Moment hierarchy for the spin-1/2 XY model on the body-centred cubic lattice

Spins 1/2 with Pauli matrices X, Y, Z sit on the infinite body-centred cubic lattice. Its 3D cell has one site (A), and A(1,0,0) is A shifted by (1,0,0) cells. Each cell's four bonds are equivalent, with J = 1: A–A(1,0,0), A–A(0,1,0), A–A(0,0,1), A–A(1,1,1).
H = Σ J (XᵢXⱼ + YᵢYⱼ) counts each bond once. Bound the ground-state energy per site, e.

Bounds and proved ranges are rounded outwards (lower ends down, upper ends up). Gaps and percentages come from the printed numbers.

Let t be the mean of ⟨XX + YY⟩ over the bonds. Then e = 4t. Averaged over spin rotations about z, a bond has ⟨XX⟩ = ⟨YY⟩ = t/2. Squares give a first bound. Products are symmetrized, so that anticommuting strings cancel, and a string outside H is bounded by ±1.
Call A site 0 and A(1,0,0), A(−1,0,0), A(0,1,0), A(0,−1,0), A(0,0,1), A(0,0,−1), A(1,1,1), A(−1,−1,−1) sites 1 to 8, with T₁ = X₀X₁+X₀X₂+X₀X₃+X₀X₄+X₀X₅+X₀X₆+X₀X₇+X₀X₈+Y₀Y₁+Y₀Y₂+Y₀Y₃+Y₀Y₄+Y₀Y₅+Y₀Y₆+Y₀Y₇+Y₀Y₈. For V = 12 + T₁,
  0 ≤ V² = 144 + 24T₁ + T₁².
On average T₁ = 8t and T₁² ≤ 144, so 192t ≥ −288.
Multiplying by 1/48 gives e ≥ −6.0000.

Any state bounds e from above. These repeat a unit along the given cell vectors, perhaps with commuting or disjoint gates on top, so that interval arithmetic can evaluate them on the infinite lattice.
optimized unit | repeated by | e ≤
two unentangled spins | (1,1,0) (1,0,1) (0,1,1) | −4 + 10⁻⁶
two spins with 8 commuting gates exp(−iθSᶻSᶻ), one a bond, in local axes | (1,1,0) (1,0,1) (0,1,1) | −4.1400
one 16-site cluster | (2,2,0) (2,0,2) (0,2,2) | −4.0719
one 16-site cluster joined by four 4-site gates | (2,2,0) (2,0,2) (0,2,2) | −4.1083

The matrix ⟨P†Q⟩ over any list of operators is positive semidefinite in every state. A ground state averaged over symmetries keeps its energy, so entries can be equated under translations and 48 point operations, and many vanish or coincide by spin symmetries and time reversal. Optimizing over the remaining entries, or moments, is a semidefinite program, whose dual certificate is verified in interval arithmetic. The list is centred on A, with 1 included, and reach is the sum of an operator's sites' distances from the centre, in bonds. For example, with A, A(1,0,0), A(−1,0,0), A(0,1,0) as sites 0 to 3, the matrix's real part includes
P \ Q | X₀ | X₁ | X₂ | iZ₀Y₂ | iZ₀Y₃
X₀ | 1 | (1/2)t | (1/2)t | (1/2)t | (1/2)t
X₁ | (1/2)t | 1 | ⟨X₁X₂⟩ | 0 | 0
X₂ | (1/2)t | ⟨X₁X₂⟩ | 1 | −⟨Z₀Z₂⟩ | 0
iZ₀Y₂ | (1/2)t | 0 | −⟨Z₀Z₂⟩ | 1 | ⟨Y₂Y₃⟩
iZ₀Y₃ | (1/2)t | 0 | 0 | ⟨Y₂Y₃⟩ | 1

rung | operators added (how many) | moments | e ≥ | relative gap to −4.1400 | seconds
1 | X, Y, Z to reach 1 (27); H's own bond strings to reach 1 (16) | 8 | −5.6569 | 37% | <0.1
2 | X, Y, Z to reach 3 (273) | 58 | −5.6569 | 37% | 0.1
3 | other Pauli strings on bonds to reach 1 (56) | 58 | −4.2878 | 3.6% | 0.2
4 | products of spins two steps apart to reach 2 (486) | 334 | −4.2123 | 1.7% | 1
5 | X, Y, Z to reach 4 (567); H's own bond strings to reach 3 (128); other Pauli strings on bonds to reach 3 (448) | 1011 | −4.1987 | 1.4% | 7
Three-spin products live on connected triples.

Starting from rung 4's −4.2123, each group of operators is either dropped or extended by one shell, and the extensions' gains were used to choose rung 5:
operators | e ≥ if dropped | next reach (how many) | moments | e ≥ if extended
X, Y, Z | −4.2404 | 4 (567) | 384 | −4.2004
H's own bond strings | −4.2123 | 3 (128) | 506 | −4.2123
other Pauli strings on bonds | −4.2365 | 3 (448) | 783 | −4.2113
products of spins two steps apart | −4.2878 | not run | – | –
three-spin products | absent | 2 (756) | 811 | −4.2123
Dropping products of spins two steps apart costs most, 0.0755 or 104% of that rung's gap. Of the extensions that were run, that of X, Y, Z gains most, 0.0119 or 16% of that rung's gap. Adding other Pauli strings on bonds gained 1.3691 at first, but only 0.0242 of that is lost by dropping them now.

Rung 5 raises the −6.0000 worked out above to −4.1987, with a separate certificate that isn't printed. So −4.1987 ≤ e ≤ −4.1400, which is 0.1400 to 0.1987 below the unentangled state's −4. Quantum Monte Carlo on 1000 sites at temperature 1/10 gives an uncertified −4.1655 ± 0.0013, 57% of the way from the lower bound to the upper. Minimizing and maximizing a mean under rung 4 and e ≤ −4.1400 bounds it too.
symmetry-averaged mean | rung 5, uncertified | proved range
XX on A–A(1,1,0) (2 steps) | 0.494 | 0.451 to 0.522
XX on A–A(1,−1,0) (2 steps) | 0.485 | 0.439 to 0.513
XX on A–A(2,1,0) (3 steps) | −0.483 | −0.512 to −0.424
XX on A–A(2,−1,0) (3 steps) | −0.480 | −0.524 to −0.404
XX on A–A(2,2,0) (4 steps) | 0.485 | 0.293 to 0.588